A two-dimensional exciton with Rashba coupling in both bands

In effective atomic units, H = ½p² + ½(σ_xp_y − σ_yp_x) − 0.2(τ_xp_y − τ_yp_x) − 1/r describes the relative motion at zero total momentum, with Pauli matrices σ and τ for the two carriers and no exchange. Enclose E, the lowest level with J_z = L_z + (σ_z + τ_z)/2 = 1, in the 2D continuum.

Bounds are rounded outwards (lower ones down, upper ones up), and each ε up to which W ≥ 0 is proved is rounded down. Gaps and percentages come from the printed numbers.

Without the attraction, H₀ has the lowest band ½p² − √((0.7p_y)² + (0.7p_x)²). Its minimum is at |p| = 0.7, where the energy is E₀ = −0.7²/2 = −0.245.

Absorbing the coupling into a matrix gauge field costs at most (0.49 + 0.49)/2, so the diamagnetic inequality gives E ≥ −2 − 0.49 = −2.49. Giving 0.37p² to the attraction puts its lowest level in this sector, n = 1/2, at −2/0.74. Then the band of H₀ − 0.37p² starts at −0.7²/0.52 = −49/52. Together, E ≥ −3.646. From above, the trial function e^(−λr) with n, m, spin = 1/2, 0, ↑↑ has ⟨H⟩ = 0.5λ² − 2λ, and λ = 2 gives E ≤ −2.

To prove E ≥ ε, show that H − ε has no negative eigenvalue. For a share t of the kinetic energy, write H − ε = [t(p² + λ²)/2 − 1/r] + W. The bracket is diagonal in the Sturmians, which are Coulomb functions with the common exponent λ and ⟨1/r⟩ = 1. Its entries are tλn − 1, with n = radial nodes + |m| + ½, so only the first few are negative. If W ≥ 0, then W ≥ WP(PWP)⁻¹PW for any projector P (Aronszajn), and with P on a few Sturmians that leaves a finite matrix. For one function φ, with w = ⟨s, Wφ⟩ on each Sturmian s, the determinant changes sign, so that one negative eigenvalue is lifted, if ⟨φ, Wφ⟩ + Σw²/(tλn − 1) < 0. Sturmians left out of a table have w = 0.

Take t = 0.67, λ = 2.2 and ε = −2.376. Then the band of H₀ − 0.335p² starts at −0.7²/0.66 = −49/66. That is at least ε + tλ²/2 = −0.7546, so W ≥ 0. For the single Sturmian φ with n, m, spin = 1/2, 0, ↑↑,
  Wφ = [0.363/r − 0.044 + ½(σ_xp_y − σ_yp_x) − 0.2(τ_xp_y − τ_yp_x)]φ.
The table has each operator's element between s and φ at λ = 1. By scaling, w is their sum with the weights −0.044/2.2 = −0.02, 0.5 and −0.2, plus 0.363 for s = φ.
s (n, m, spin) | overlap | σ_xp_y − σ_yp_x | τ_xp_y − τ_yp_x | w | tλn − 1 | w²/(tλn − 1)
1/2, 0, ↑↑ | 1/2 | 0 | 0 | 0.3530 | −0.263 | −0.4738
3/2, 0, ↑↑ | −1/2 | 0 | 0 | 0.01000 | 1.211 | 8.3e-5
3/2, 1, ↑↓ | 0 | 0 | √2/2 | −0.1414 | 1.211 | 0.01651
3/2, 1, ↓↑ | 0 | √2/2 | 0 | 0.3536 | 1.211 | 0.1032
The last column and ⟨φ, Wφ⟩ = 0.3530 add up to −0.0010 < 0. That lifts the bracket's only negative entry, so E ≥ −2.376.

A mixture φ = Σ c·s does better, at t = 0.55, λ = 2.5 and ε = −2.3. Then the band of H₀ − 0.275p² starts at −0.7²/0.9 = −49/90. That covers ε + tλ²/2 = −0.58125. With ⟨X⟩ for ⟨s, Xφ⟩ at λ = 2.5,
  w = ⟨s, Wφ⟩ = 1.125·n·c − 0.825⟨1⟩ + 0.5⟨σ_xp_y − σ_yp_x⟩ − 0.2⟨τ_xp_y − τ_yp_x⟩.
s (n, m, spin) | c | ⟨1⟩ | ⟨σ_xp_y − σ_yp_x⟩ | ⟨τ_xp_y − τ_yp_x⟩ | w | tλn − 1 | w²/(tλn − 1)
1/2, 0, ↑↑ | 20 | 4.2000 | −2.1213 | 0.70711 | 6.5829 | −0.3125 | −138.67
3/2, 0, ↑↑ | −1 | −4.6000 | 0 | 0 | 2.1075 | 1.0625 | 4.1803
3/2, 1, ↑↓ | 1 | 0.60000 | 0 | 14.142 | −1.6359 | 1.0625 | 2.5187
3/2, 1, ↓↑ | −3 | −1.8000 | 14.142 | 0 | 3.4935 | 1.0625 | 11.487
5/2, 0, ↑↑ | 0 | 0.400000 | 2.12132 | −0.707107 | 0.87208 | 2.4375 | 0.312
5/2, 1, ↑↓ | 0 | −0.34641 | 0 | −1.2247 | 0.53073 | 2.4375 | 0.116
5/2, 1, ↓↑ | 0 | 1.0392 | −1.2247 | 0 | −1.4697 | 2.4375 | 0.886
5/2, 2, ↓↓ | 0 | 0 | 1.7321 | −5.1962 | 1.9053 | 2.4375 | 1.4893
Here Σ cw = 117.4 and the last column sums to −117.7. Their total is negative, so E ≥ −2.3.

Now P takes all Sturmians with n ≤ N. The upper bound is Rayleigh–Ritz's in the same shells, with its own λ, and both are checked in interval arithmetic.
N | functions | λ | t | lower | upper | gap/binding | seconds, given λ
1/2 | 1 | 2.2 | 0.67 | −2.374 | −2.00 | 0.18 | 0.008
3/2 | 4 | 2.1 | 0.685 | −2.2919 | −2.272 | 0.0097 | 0.009
5/2 | 8 | 2.1 | 0.685 | −2.289549 | −2.28909 | 2.2e-4 | 0.009
9/2 | 16 | 2.1 | 0.68 | −2.28946541 | −2.28946484 | 2.8e-7 | 0.008
The binding energy obeys 2.04446484 ≤ E₀ − E ≤ 2.04446541, and relative gaps use its lower end. The earlier lower bounds fall short of the best upper one by 9.8% (diamagnetic inequality), 66% (shared kinetic energy), 4.2% (one-function projection) and 0.52% (mixture).

Perturbation theory from −2 adds −0.29 (|m| = 1) at second order. Its total, −2.290000, is below the best lower bound by 0.026% of the binding energy.

At N = 5/2 and λ = 2.1, a small t leaves more Sturmians with tλn < 1, and a large t makes W ≥ 0 fail sooner:
t | 1/(tλ) | W ≥ 0 is proved up to ε = | lower
0.07 | 6.80 | −0.418 | none found
0.2 | 2.38 | −0.748 | −2.2939
0.4 | 1.19 | −1.291 | −2.29020
0.685 | 0.695 | −2.289 | −2.289549
0.84 | 0.567 | −3.384 | −3.39

The best Ritz function's moments (uncertified), with the first trial's in brackets, are ⟨1/r⟩ ≈ 4.00 (4.00), ⟨r⟩ ≈ 0.500 (0.500), ⟨σ_xp_y − σ_yp_x⟩ ≈ −0.960 (0), ⟨τ_xp_y − τ_yp_x⟩ ≈ 0.490 (0), ⟨σ_z⟩ ≈ 0.841 (1.00) and ⟨σ·τ⟩ ≈ 0.678 (1.00). The weights of abs(m) = 0, 1 and 2 are 0.90456, 0.09168 and 0.00376.

Varying a factor on the coupling:
factor | E₀ | binding at least | at most
0.3 | −0.02205 | 2.0040 | 2.0041
0.7 | −0.1201 | 2.0218 | 2.0219
1 | −0.245 | 2.0444 | 2.0445
1.4 | −0.4802 | 2.0865 | 2.0866

The sector's lowest level of H + g(σ_xp_y − σ_yp_x) is concave in g, and its slope is the mean ⟨σ_xp_y − σ_yp_x⟩. So the chords between lower bounds at ±g and E ≤ −2.28946484 enclose that mean.
g | lower at g | lower at −g | mean ≥ | ≤
0.1 | −2.39355506 | −2.20190286 | −1.05 | −0.87
0.01 | −2.29915018 | −2.27994585 | −0.969 | −0.951
0.002 | −2.29138919 | −2.28754825 | −0.9622 | −0.9582